Critical couplings of the finite-range well r⁴(1 − r), from Birman–Schwinger traces

In the continuum in three dimensions, H = −∇² − g v(r) (ħ = 1, mass ½), with v(r) = r⁴(1 − r) for r < 1 and v = 0 beyond. Bound states with ℓ = 3 appear at couplings g₁ < g₂ < …. Bound the first two from the sums Tₙ = Σⱼ gⱼ⁻ⁿ, then repeat for ℓ = 4 and for ℓ = 5.

Bounds are rounded outwards (lower ones down, upper ones up). Percentages come from the printed numbers.

At zero energy the radial function is r³f, with f″ + 8f′/r = −g v f and f(0) = 1. It joins 1/r⁴ at r = 1 when the Jost function D(g) = f(1) + f′(1)/7 vanishes. In f = Σ(−g)ⁿfₙ, with f₀ = 1, the step from v fₙ to fₙ₊₁ turns r^p into r^(p+2)/((p + 2)(p + 9)). With D = Σ(−g)ⁿdₙ, so that dₙ₊₁ = ∫₀¹ r v fₙ dr/7:

v f₀ = r⁴ − r⁵
f₁ = r⁶/78 − r⁷/98
d₁ = 1/42 − 1/49 = 1/294 ≈ 0.003401361
v f₁ = r¹⁰/78 − 44r¹¹/1911 + r¹²/98
f₂ = r¹²/17784 − 11r¹³/124215 + r¹⁴/28812
d₂ = 1/6552 − 44/173901 + 1/9604 = 109/29215368 ≈ 3.730913×10⁻⁶
d₃ ≈ 2.001601×10⁻⁹, d₄ ≈ 6.344146×10⁻¹³, d₅ ≈ 1.325320×10⁻¹⁶, d₆ ≈ 1.960363×10⁻²⁰

Decimals are shown rounded, and later steps use unrounded values. D is the determinant Π(1 − g/gⱼ) of a positive kernel, so T₁ = d₁, T₂ = d₁T₁ − 2d₂, and so on by Newton's identities:

T₂ = 1/86436 − 109/14607684 = 5/1217307 ≈ 4.107427×10⁻⁶
T₃ = 5/357888258 − 109/8589318192 + 116371/19379649170700 = 1609/220850702800 ≈ 7.285465×10⁻⁹
T₄ ≈ 2.478049×10⁻¹¹ − 1.532445×10⁻¹¹ + 6.808168×10⁻¹² − 2.537658×10⁻¹² ≈ 1.372655×10⁻¹¹
T₅ ≈ 2.623372×10⁻¹⁴, T₆ ≈ 5.032774×10⁻¹⁷

Positivity means Tₙ^(−1/n) < g₁ < Tₙ₋₁/Tₙ. By Bonferroni's inequalities, the first zero of D cut off at order n is a lower bound for odd n and an upper one for even n. A validated node count gives 520.4853 < g₁ < 520.4854, and brackets give each printed bound's relative error, from the middle of that interval.

n | Tₙ^(−1/n) | Tₙ₋₁/Tₙ | zero at order n
1 | 294 (44%) | none | 294 (44%)
2 | 493 (5.3%) | 829 (59%) | none
3 | 515.8 (0.90%) | 564 (8.4%) | 484 (7.0%)
4 | 519.52 (0.19%) | 531 (2.0%) | 526.6 (1.2%)
5 | 520.26 (0.043%) | 523.3 (0.54%) | 520.04 (0.086%)
6 | 520.433 (0.010%) | 521.26 (0.15%) | 520.512 (0.0051%)

Four traces also define a 2×2 Ritz problem, (T₁ − gT₂)(T₃ − gT₄) = (T₂ − gT₃)², or g² − 5075.821g + 2394797 = 0. Its roots G₁ ≈ 526.395 and G₂ ≈ 4549.4 give g₁ ≤ 526.4, 1.8 times closer than T₃/T₄, and g₂ ≤ 4550. Taking G₂⁻⁴ ≈ 2.33×10⁻¹⁵ out of T₄ raises that trace's bound from 519.528 to g₁ ≥ 519.550, which removes 2.3% of its error. Taking G₁⁻² ≈ 3.6089×10⁻⁶ out of T₂ gives g₂ ≥ 1416, which is 21% below the node count's g₂ ≈ 1797.6.

For ℓ = 4, the divisor is (p + 2)(p + 11) and D = f(1) + f′(1)/9:
v f₀ = r⁴ − r⁵
f₁ = r⁶/90 − r⁷/112
d₁ = 1/54 − 1/63 = 1/378 ≈ 0.002645503
v f₁ = r¹⁰/90 − 101r¹¹/5040 + r¹²/112
f₂ = r¹²/22680 − 101r¹³/1441440 + r¹⁴/36064
d₂ = 1/9720 − 101/589680 + 1/14112 = 61/24766560 ≈ 2.462998×10⁻⁶
d₃ ≈ 1.172411×10⁻⁹, d₄ ≈ 3.385001×10⁻¹³
T₂ = 1/142884 − 61/12383280 = 11/5307120 ≈ 2.072687×10⁻⁶
T₃ = 11/2006091360 − 61/9361759680 + 65951/18750824492400 ≈ 2.484663×10⁻⁹
T₄ ≈ 6.573181×10⁻¹² − 5.105026×10⁻¹² + 3.101616×10⁻¹² − 1.354000×10⁻¹² ≈ 3.215771×10⁻¹²
Then g² − 6827.604g + 4630804 = 0, so 746.7 ≤ g₁ ≤ 764 and, from T₂, 1671 ≤ g₂ ≤ 6064.

For ℓ = 5, the divisor is (p + 2)(p + 13) and D = f(1) + f′(1)/11:
v f₀ = r⁴ − r⁵
f₁ = r⁶/102 − r⁷/126
d₁ = 1/66 − 1/77 = 1/462 ≈ 0.002164502
v f₁ = r¹⁰/102 − 19r¹¹/1071 + r¹²/126
f₂ = r¹²/28152 − 19r¹³/334152 + r¹⁴/44100
d₂ = 1/13464 − 19/153153 + 1/19404 = 5/2858856 ≈ 1.748951×10⁻⁶
d₃ ≈ 7.473864×10⁻¹⁰, d₄ ≈ 1.979359×10⁻¹³
T₂ = 1/213444 − 5/1429428 = 2/1684683 ≈ 1.187167×10⁻⁶
T₃ = 1/389161773 − 5/1320791472 + 88237/39353582268000 ≈ 1.026176×10⁻⁹
T₄ ≈ 2.2211598×10⁻¹² − 2.0762972×10⁻¹² + 1.6177195×10⁻¹² − 7.917435×10⁻¹³ ≈ 9.708386×10⁻¹³
Then g² − 8874.824g + 8157857 = 0, so 1007.4 ≤ g₁ ≤ 1042 and, from T₂, 1942 ≤ g₂ ≤ 7834.

In these two cases node counts give g₁ ≈ 749.44 and 1013.4, and g₂ ≈ 2195.9 and 2628.5, so g₂/g₁ goes from 3.45 to 2.93 and 2.59. Bargmann's 1/T₁ now falls short of g₁ by 50% and 54%, and T₂^(−1/2) by 7.3% and 9.4%. Since 1042 < 1416, the first ℓ = 5 level binds before the second ℓ = 3 level.